A ground-state bootstrap for the antiferromagnetic Ising chain in a tilted field

Each site n ∈ ℤ has a spin ½, with Pauli matrices Xₙ, Yₙ, Zₙ, and

H = Σₙ [XₙXₙ₊₁ − Zₙ − 0.5 Xₙ].

Without a trial state, bound ⟨XₙXₙ₊₁⟩ and the energy per site, e, in every translation-invariant ground state.

Bounds are rounded outwards (lower ones down, upper ones up). Widths and percentages come from the printed bounds.

A ground state is stationary and no local operator A can lower its energy, so ⟨[H, A]⟩ = 0 and ⟨A†[H, A]⟩ ≥ 0. Here

[H, Xₙ] = 2i(−Yₙ),
[H, Yₙ] = 2i(Xₙ − 0.5Zₙ + Xₙ₋₁Zₙ + ZₙXₙ₊₁),
[H, Zₙ] = 2i(0.5Yₙ − Xₙ₋₁Yₙ − YₙXₙ₊₁).

A semidefinite program over locally translation-invariant density matrices on three spins gives only ⟨XₙXₙ₊₁⟩ ≥ −1. Each line adds one equation, or the real part of one inequality, rescaled and with its strings translated to the origin. It was picked for its gain and brevity, from up to 12 violated ones tried at that step. Its value at the previous optimum and the program's new bound follow.
- A = 2X₁ + iY₁: ⟨X₁ + 10Z₁ − 4X₁X₂⟩ ≥ 8 (was 4.00), and now ⟨XₙXₙ₊₁⟩ ≥ −0.833.
- A = X₁Y₂: ⟨2Z₁ + 2X₁X₂ − X₁Z₂ − 2Y₁Y₂ + 2X₁Z₂X₃⟩ = 0 (was −0.75), and now ⟨XₙXₙ₊₁⟩ ≥ −0.780.
- A = Y₁: ⟨2X₁ − Z₁ + 2X₁Z₂ + 2Z₁X₂⟩ = 0 (was −0.61), and now ⟨XₙXₙ₊₁⟩ ≥ −0.762.
- A = X₁Y₂X₃: ⟨2X₁Z₂ + 2Z₁X₂ + 2X₁X₂X₃ − 2X₁Y₂Y₃ − X₁Z₂X₃ − 2Y₁Y₂X₃⟩ = 0 (was −0.21), and now ⟨XₙXₙ₊₁⟩ ≥ −0.759.

Starting afresh from ⟨XₙXₙ₊₁⟩ ≤ 1:
- A = 2Z₂ + iX₁Y₂: ⟨9X₁ + 4Z₁ − 20X₁X₂ − 8X₁X₃⟩ ≥ 8 (was −28.00), and now ⟨XₙXₙ₊₁⟩ ≤ 0.060.
- A = X₁X₂ + Y₁Y₂ + Z₁Z₂: ⟨X₁X₂ − X₁X₃⟩ ≤ 0 (was 0.77), and now ⟨XₙXₙ₊₁⟩ ≤ −0.037.
- A = Y₁: ⟨2X₁ − Z₁ + 2X₁Z₂ + 2Z₁X₂⟩ = 0 (was 1.86), and now ⟨XₙXₙ₊₁⟩ ≤ −0.097.
- A = X₁X₂ + iX₁Y₂ + Z₁Z₂: ⟨3X₁ + 6Z₁ − 10X₁X₂ + 2Y₁Y₂ − Z₁X₂ − 4Z₁Z₂ + 2X₁Z₂X₃⟩ ≥ 4 (was 3.34), and now ⟨XₙXₙ₊₁⟩ ≤ −0.116.

Starting afresh from e ≤ 1.704:
- A = 2Z₂ + 2iX₁Y₂ − X₁Z₂: ⟨41X₁ + 18Z₁ − 40X₁X₂ − 8Z₁X₂ − 16X₁X₃ + 8X₁X₂X₃⟩ ≥ 20 (was −100.44), and now e ≤ −0.045.
- A = 2X₁ + iY₁ + X₁X₂: ⟨3X₁ − 14Z₁ + 4X₁X₂ − 8Z₁X₂⟩ ≤ −8 (was 5.41), and now e ≤ −0.465.
- A = X₁Z₂ + 2iY₁Z₂ − iZ₁Y₂: ⟨3X₁ + 14Z₁ − 22X₁X₂ + 2Y₁Y₂ − 3Z₁X₂ + 16X₁X₃ − 2X₁Z₂X₃ + 8Z₁X₂X₃⟩ ≥ 8 (was −5.74), and now e ≤ −0.602.

The state may be averaged over complex conjugation and over the Pauli strings that commute with H, which settles many equations. With the remaining ones that fit the window (for single strings A within it), and the inequalities of all A on k adjacent spins, the bounds are as follows. Widths are those of e, relative to the estimate |e| ≈ 1.29241 from the trial state below.

spins | k | equations | ⟨XₙXₙ₊₁⟩ | e | width / |e| | time
3 | 2 | 6 | −0.727 to −0.200 | −1.344 to −1.147 | 15% | 0.1 s
4 | 3 | 28 | −0.649 to −0.353 | −1.325 to −1.246 | 6.1% | 0.7 s
5 | 3 | 120 | −0.633 to −0.387 | −1.3099 to −1.259 | 3.9% | 2 s
6 | 3 | 496 | −0.629 to −0.437 | −1.306 to −1.273 | 2.6% | 54 s

A matrix-product state of bond dimension 32 has ⟨XₙXₙ₊₁⟩ = −0.5603 and proves e ≤ −1.29241. On five spins:

conditions | ⟨XₙXₙ₊₁⟩
equations only | −0.791 to 0.840
equations, k = 1 | −0.729 to −0.292
equations, k = 2 | −0.693 to −0.350
equations, k = 3 | −0.633 to −0.387
e ≤ −1.29241 only | −0.766 to −0.422
equations, k = 3, e ≤ −1.29241 | −0.633 to −0.513

The interval from commutators, of width 0.246, is 1.4 times narrower than the one from the trial energy, of width 0.344. On five spins positivity alone gives e ≥ −1.3120, and commutators raise that to −1.3099, closing about 11% of its gap to −1.29241. Without a trial state, the best bounds are −0.629 ≤ ⟨XₙXₙ₊₁⟩ ≤ −0.437 and −1.306 ≤ e ≤ −1.273. They come from the first table's row for six spins. The programs' certificates are not printed.